50 bosons in a tilted double well with attraction: bounds from sums of squares

50 bosons share two modes, with hopping 20, energy offset 5 and on-site interaction U = −1. S_z is half the population difference, and a constant is dropped. On the 51 states of S = 25, with [S_x, S_y] = iS_z,
H = −S_z² − 40 S_x + 5 S_z.
Bound the lowest eigenvalue E.

Bounds are rounded outwards (lower ones down, upper ones up). Gaps and percentages come from the printed numbers, unless stated otherwise.

A coherent state along the unit vector n has ⟨S_x²⟩ = 612.5 n_x² + 12.5, so ⟨H⟩ = −612.5 n_z² − 1000 n_x + 125 n_z − 12.5. At n = (√0.51, 0, −0.7), E ≤ −1114.267. At the unrounded minimum the curvatures of ⟨H⟩/S are 31.241 and 56.128, so harmonic fluctuations would lower its −1114.2696 by (√56.128 − √31.241)²/4, to −1115.1745 (uncertified). With m the projection on the unrounded best n, the states m = 24 and 23 lie 43.7 and 86.9 above m = 25, and |⟨25|H|23⟩| ≈ 8.89. Mixing m ≥ 23 gives E ≤ −1115.1750, m ≥ 21 gives E ≤ −1115.2253 and m ≥ 17 gives E ≤ −1115.2309.

Berezin–Lieb. H is an integral over coherent-state projectors, which resolve the identity, of a function found by S_x → 26 n_x and S_x² → 26·26.5 n_x² − 13. So E is at least that function's minimum on the sphere. The function is −689 n_z² − 1040 n_x + 130 n_z + 13. Adding 776.503 (n² − 1) and completing squares, E ≥ 13 − 776.503 − 520²/776.503 − 65²/87.503 ≥ −1160.015.

Real squares. Adding 1.136 times the Casimir S_x² + S_y² + S_z² = 650 gives H + 738.4 = 1.136 S_x² + 1.136 S_y² + 0.136 S_z² − 40 S_x + 5 S_z. Completing each square, E ≥ −738.4 − 20²/1.136 − 2.5²/0.136 ≥ −1136.469. Equality would need the sharp values S_x ≈ 17.6, S_y = 0 and S_z ≈ −18.4, against ΔS_x ΔS_y ≥ |⟨S_z⟩|/2 ≈ 9.2.

Complex squares are positive too, and bring in the commutators:
A = 1.1133 S_x − 1.0576 iS_y − 19.94455, A†A = 1.23943689 S_x² + 1.11851776 S_y² − 44.40853503 S_x + 1.17742608 S_z + 397.7850747025,
B = 0.1133 S_z − 0.1109 iS_y + 1.9712, B†B = 0.01229881 S_y² + 0.01283689 S_z² − 0.01256497 S_x + 0.44667392 S_z + 3.88562944.
With 1.1133 times the Casimir,
H + 723.645 = 1.1133 S_x² + 1.1133 S_y² + 0.1133 S_z² − 40 S_x + 5 S_z = A†A/1.1133 + B†B/0.1133 + r S_y² − 19.94455²/1.1133 − 1.9712²/0.1133,
where r = 1.1133 − 1.0576²/1.1133 − 0.1109²/0.1133 ≈ 6.2×10⁻⁵ > 0. So E ≥ −723.645 − 19.94455²/1.1133 − 1.9712²/0.1133 ≥ −1115.243.

Diagonalization gives E ≤ −1115.230994, which is about 0.961 below the best coherent state's −1114.2696. Gaps are shares of that 0.961. The ground state's unrounded moments give ⟨A†A/1.1133⟩ ≈ 0.0015, ⟨B†B/0.1133⟩ ≈ 0.0097 and ⟨r S_y²⟩ ≈ 0.00057. The harmonic estimate is too high by 5.9%. The best sums of squares of polynomials of degree d in the spin give these bounds, beside the (uncertified) moments of their dual solutions. Each row has its own certificate, which isn't printed, so d = 1 can beat the rounded squares above.
d | operators | E ≥ | gap | ⟨S_x²⟩ | ⟨S_y²⟩ | ⟨S_z²⟩ | ⟨S_x⟩ | ⟨S_z⟩ | time
1 | 4 | −1115.242159 | 1.2% | 329.23 | 9.16 | 311.61 | 17.92 | −17.40 | 20 ms
2 | 9 | −1115.230997 | 0.00031% | 329.12 | 9.19 | 311.68 | 17.91 | −17.40 | 60 ms
exact | – | −1115.230995 | – | 329.12 | 9.19 | 311.68 | 17.91 | −17.40 | –

For other spins, with the linear terms multiplied by S/25, the energy, that scale and each method's gap are below. The row S = 25 uses the figures above, and the others unrounded ones.
S | E ≤ | scale | Berezin–Lieb | real squares | d = 1 | d = 2
6 | −65.736 | 0.337 | 3390% | 1447% | 6.9% | 0.090%
25/2 | −280.718 | 0.539 | 4240% | 1945% | 2.3% | ≤0.01%
25 | −1115.230 | 0.961 | 4660% | 2210% | 1.2% | 0.00031%
50 | −4446.301 | 1.82 | 4869% | 2347% | 0.58% | ≤0.01%
100 | −17756.567 | 3.55 | 4974% | 2419% | 0.29% | ≤0.01%